Ground-state energy of soft matter in 5 dimensions with the dome-shaped repulsion max(0, 1 − (r/1.5)²)³

Identical classical particles lie in 5 dimensions at mean density 1, with the pair energy v(r) = max(0, 1 − (r/1.5)²)³. They may coincide. Bound e₀, the infimum of the energy per particle e over all periodic configurations, with any cell and any number of particles in it.

Bounds are rounded outwards (lower ones down, upper ones up). Unless stated otherwise, gaps come from the printed bounds.

Poisson summation gives, for any smooth and rapidly falling radial h,
e = [ĥ(0) − h(0)]/2 + ½ Σ n (v − h)(r) + ½ Σ m ĥ(k),
where n is the mean number of partners at distance r, m ≥ 0 is the Bragg intensity at |k| > 0 (1 for each reciprocal vector of a lattice), and transforms use exp(−2πik·x). The first term is Cohn and Kumar's bound if h ≤ v and ĥ ≥ 0. Numerically v̂(0) = 2.769, and v̂ dips to −0.019 at k = 1.12, so h = v isn't allowed. The D₅* crystal has its first Bragg shell at 1.231, and putting that at the dip would take (1.231/1.12)⁵ = 1.6 particles per site.

The best trial crystal from a wider scan, and four of its rivals, with each pair on a site costing v(0) = 1. Both v and e use the unrounded r, and e covers all shells, with the tail bounded.
crystal | per site | first three r (n) on other sites | v(r) | e, at most
D₅ | 2 | 1.414 (80), 2 (180), 2.449 (480) | 0.00137, 0, 0 | 0.555
A₅⁺³ | 2 | 1.381 (60), 1.692 (60), 2.184 (264) | 0.00351, 0, 0 | 0.606
D₅* | 2 | 1.32 (20), 1.475 (64), 1.866 (80) | 0.0116, 3.50×10⁻⁵, 0 | 0.617
D₅* | 1 | 1.149 (10), 1.284 (32), 1.625 (40) | 0.0707, 0.0190, 0 | 0.658
A₅⁺² | 1 | 1.176 (20), 1.358 (30), 1.796 (60) | 0.0572, 0.00587, 0 | 0.660
Thick alternating slabs of two crystals do better: D₅ with 2 per site (volume 0.94 per particle, e ≤ 0.594) and D₅* with 1 per site (volume 1.3 per particle, e ≤ 0.315). The lever rule gives them 5/6 and 1/6 of the particles, so e₀ ≤ 0.548.

A certificate of degree 3. With x = 0.8πr² and y = πk²/0.8, the transform takes x, x², x³ times e⁻ˣ to 2.5 − y, 8.75 − 7y + y², 39.375 − 47.25y + 13.5y² − y³ times 0.8^(−5/2) e⁻ʸ. So
h = (0.993 + 0.111x + 0.104x² − 0.0318x³) e⁻ˣ has
ĥ = 0.8^(−5/2) (0.928375 + 0.66355y − 0.3253y² + 0.0318y³) e⁻ʸ.
Interval arithmetic proves h ≤ v and ĥ ≥ 0. It's nearly tight at r = 0 (v = 1.000, h = 0.9930), r = 1.38 (v = 0.003624, h = 0.003504) and k = 1.22 (ĥ = 0.00022). With ĥ(0) = 1.6218 it gives e₀ ≥ 0.31.

Higher degrees, verified in the same way, with the best of five widths. Gaps are relative to the upper bound. The shells (uncertified) are the first with a weight over 0.001 in the relaxed optimum, the cheapest n, m ≥ 0 that obey Poisson's formula to that degree. No configuration need have them.
degree | x/πr² | r (n) | k (m) | lower bound | gap | seconds (for that width)
3 | 0.8 | 0 (0.38), 1.385 (84.8) | 1.219 (62.6) | 0.327 | 40% | 0.05
7 | 0.8 | 0 (0.54), 1.38 (77.1), 2.147 (423) | 1.161 (50.1), 1.809 (278) | 0.410 | 25% | 0.07
15 | 0.8 | 0 (0.56), 1.379 (76), 2.097 (316) | 1.154 (48.6), 1.755 (202) | 0.421 | 23% | 0.08
27 | 0.8 | 0 (0.56), 1.379 (75.9), 2.094 (309) | 1.154 (48.6), 1.751 (198) | 0.422 | 23% | 0.1
41 | 1.5 | 0 (0.56), 1.379 (75.9), 2.094 (309) | 1.153 (48.6), 1.751 (198) | 0.422 | 23% | 0.2
So 0.422 ≤ e₀ ≤ 0.548.

The gap, from unrounded values, shell by shell in the best trial state (within a slab, m is multiplied by its density):
crystal, per site | shell | n or m | share of gap
D₅, 2 | r = 0 | 1 | under 0.1%
D₅, 2 | r = 1.397 | 80 | 2.4%
D₅, 2 | k = 1.012 | 10.6 | 39.1%
D₅, 2 | k = 1.132 | 34 | 1.5%
D₅*, 1 | r = 1.211 | 10 | 7.2%
D₅*, 1 | r = 1.353 | 32 | 0.4%
D₅*, 1 | k = 1.168 | 30.8 | 0.1%
D₅*, 1 | k = 1.652 | 69.2 | 0.5%
The density difference between the slabs, which is intensity near k = 0, supplies 10.9%. Farther shells supply 37.9%.

The last h also proves e₀ ≥ 0.922ρ − 0.5 at every density ρ. If no two particles are closer than r₀, h ≤ v is only needed beyond it, and degree 41 gives e ≥ 0.444 for r₀ = 0.3, e ≥ 0.481 for r₀ = 0.5 and e ≥ 0.519 for r₀ = 0.7. That isn't enough to prove that particles must cluster.